An electron around a charged core in a spherical shell with a Robin wall: local-energy bounds

In effective atomic units, H = −½∇² + 1/r acts in the 3D continuum region 0.5 < r < 1.5, with ψ = 0 at r = 0.5 and ∂ψ/∂r = −0.25ψ at r = 1.5. Bound E, the second level with ℓ = 0, from both sides. Levels are counted within that sector.

Bounds, including intermediate ones, are rounded outwards (lower ones down, upper ones up). Gaps and shortfalls come from the printed numbers.

Since 1/r ≥ 2/3, and the second level without it is at least 10.68, E ≥ 11.34.

Put r = 0.5 + x and write the radial function as f(x)/r. On 0 < x < 1,
  Hf = [−(1 + 2x)f″ + 4f]/(2 + 4x).
The boundary conditions are f(0) = 0 and f′(1) = (5/12)f(1). Any such f with one simple node and a bounded local energy e = Hf/f is the second eigenfunction of H − e, with eigenvalue 0, so E lies between the extremes of e. The node is put at x = 13/19. For e to stay finite, f needs f″(0) = 0 and f″(13/19) = 0.

The simplest choice is f = 753571x − 3946098x³ + 4211312x⁴ − 1164225x⁵ = x(13 − 19x)(57967 + 84721x − 179723x² + 61275x³). Then e = (1026572 + 1377968x − 1584946x² + 122550x³)/(57967 + 200655x − 10281x² − 298171x³ + 122550x⁴), which is least near x = 0.63 and greatest at x = 0, so 10.36 ≤ E ≤ 17.71.

Degree 6 allows:
  f = x(13 − 19x)(507 + 741x − 433x² − 1525x³ + 950x⁴) = 6591x − 19708x³ − 11598x⁴ + 41325x⁵ − 18050x⁶,
  f′ = 6591 − 59124x² − 46392x³ + 206625x⁴ − 108300x⁵,
  f″ = −118248x − 139176x² + 826500x³ − 541500x⁴,
  (2 + 4x)·Hf = 144612x + 375672x² − 626980x³ − 1157892x⁴ + 1248300x⁵ − 72200x⁶,
  e = (5562 + 22578x + 8884x² − 31550x³ + 1900x⁴)/(507 + 1755x + 1049x² − 2391x³ − 2100x⁴ + 1900x⁵).
Expand both polynomials in x^j(1 − x)^(5 − j):
j | numerator | denominator | ratio
0 | 5562 | 507 | 10.97
1 | 50388 | 4290 | 11.75
2 | 154816 | 13139 | 11.78
3 | 186190 | 16356 | 11.38
4 | 83574 | 5820 | 14.36
5 | 7374 | 720 | 10.24
The denominators are positive, so f has no other zero and e is a weighted mean of the ratios. Rows 5 and 4 prove 10.24 ≤ E ≤ 14.36. Subdivision sharpens that to 10.24 ≤ E ≤ 12.44, with e least at x = 1.

Degree 9 does better:
  f = x(13 − 19x)(507 + 741x − 550x² − 1088x³ − 152x⁴ + 1494x⁵ − 845x⁶ + 133x⁷) = 6591x − 21229x³ − 3694x⁴ + 18696x⁵ + 22310x⁶ − 39371x⁷ + 17784x⁸ − 2527x⁹,
  f′ = 6591 − 63687x² − 14776x³ + 93480x⁴ + 133860x⁵ − 275597x⁶ + 142272x⁷ − 22743x⁸,
  f″ = −127374x − 44328x² + 373920x³ + 669300x⁴ − 1653582x⁵ + 995904x⁶ − 181944x⁷,
  (2 + 4x)·Hf = 153738x + 299076x² − 370180x³ − 1431916x⁴ + 389766x⁵ + 2400500x⁶ − 1967348x⁷ + 435024x⁸ − 10108x⁹,
  e = (5913 + 20145x + 15205x² − 32851x³ − 33022x⁴ + 44064x⁵ − 11266x⁶ + 266x⁷)/(507 + 1755x + 932x² − 2188x³ − 2328x⁴ + 1190x⁵ + 2143x⁶ − 1557x⁷ + 266x⁸).
Expand both polynomials in x^j(1 − x)^(8 − j):
j | numerator | denominator | ratio
0 | 5913 | 507 | 11.663
1 | 67449 | 5811 | 11.607
2 | 321784 | 27413 | 11.738
3 | 812552 | 68651 | 11.836
4 | 1149783 | 97627 | 11.777
5 | 923769 | 78455 | 11.775
6 | 410968 | 34896 | 11.777
7 | 93132 | 7980 | 11.671
8 | 8454 | 720 | 11.742
Rows 1 and 3 prove 11.607 ≤ E ≤ 11.836. Subdivision sharpens that to 11.651 ≤ E ≤ 11.781, with e least near x = 0.04.

The next level in the sector is Δ ≈ 19.8 higher. Polynomials that share a numerical solution's node, near x = 0.6845, are fitted to flatten e about its energy. Checked exactly, they give:
degree | lower | upper | gap/Δ | seconds
7 | 11.57 | 11.92 | 0.018 | 0.01
9 | 11.7420 | 11.7511 | 4.6e-4 | 0.02
11 | 11.74660 | 11.74672 | 6.1e-6 | 0.03
13 | 11.7466569 | 11.7466616 | 2.4e-7 | 0.04

At E ≈ 11.75 the eigenfunction's series begins x − 3.25x³ − 0.667x⁴ + 3.97x⁵, and f/6591 begins x − 3.22x³ − 0.560x⁴ + 2.84x⁵. The printed f of degree 9 has ⟨r⟩ ≈ 1.012, against 1.012 for the eigenfunction (both uncertified). Its bounds are 0.0066 Δ apart, while its mean energy is only 1.9e-7 Δ below E (from unrounded values). With the node held at 13/19, the fit of degree 13 gives only 11.720 ≤ E ≤ 11.758, a gap of 0.0019 Δ. The comparison bound falls short of the best upper bound by 0.021 Δ (potential's minimum).

Local-energy bounds on the same level with ∂ψ/∂r = −σψ at r = 1.5:
σ | lower | upper
0 | 11.497 | 11.498
0.7 | 12.192 | 12.193
7 | 16.508 | 16.509
∞ (ψ = 0) | 20.818 | 20.819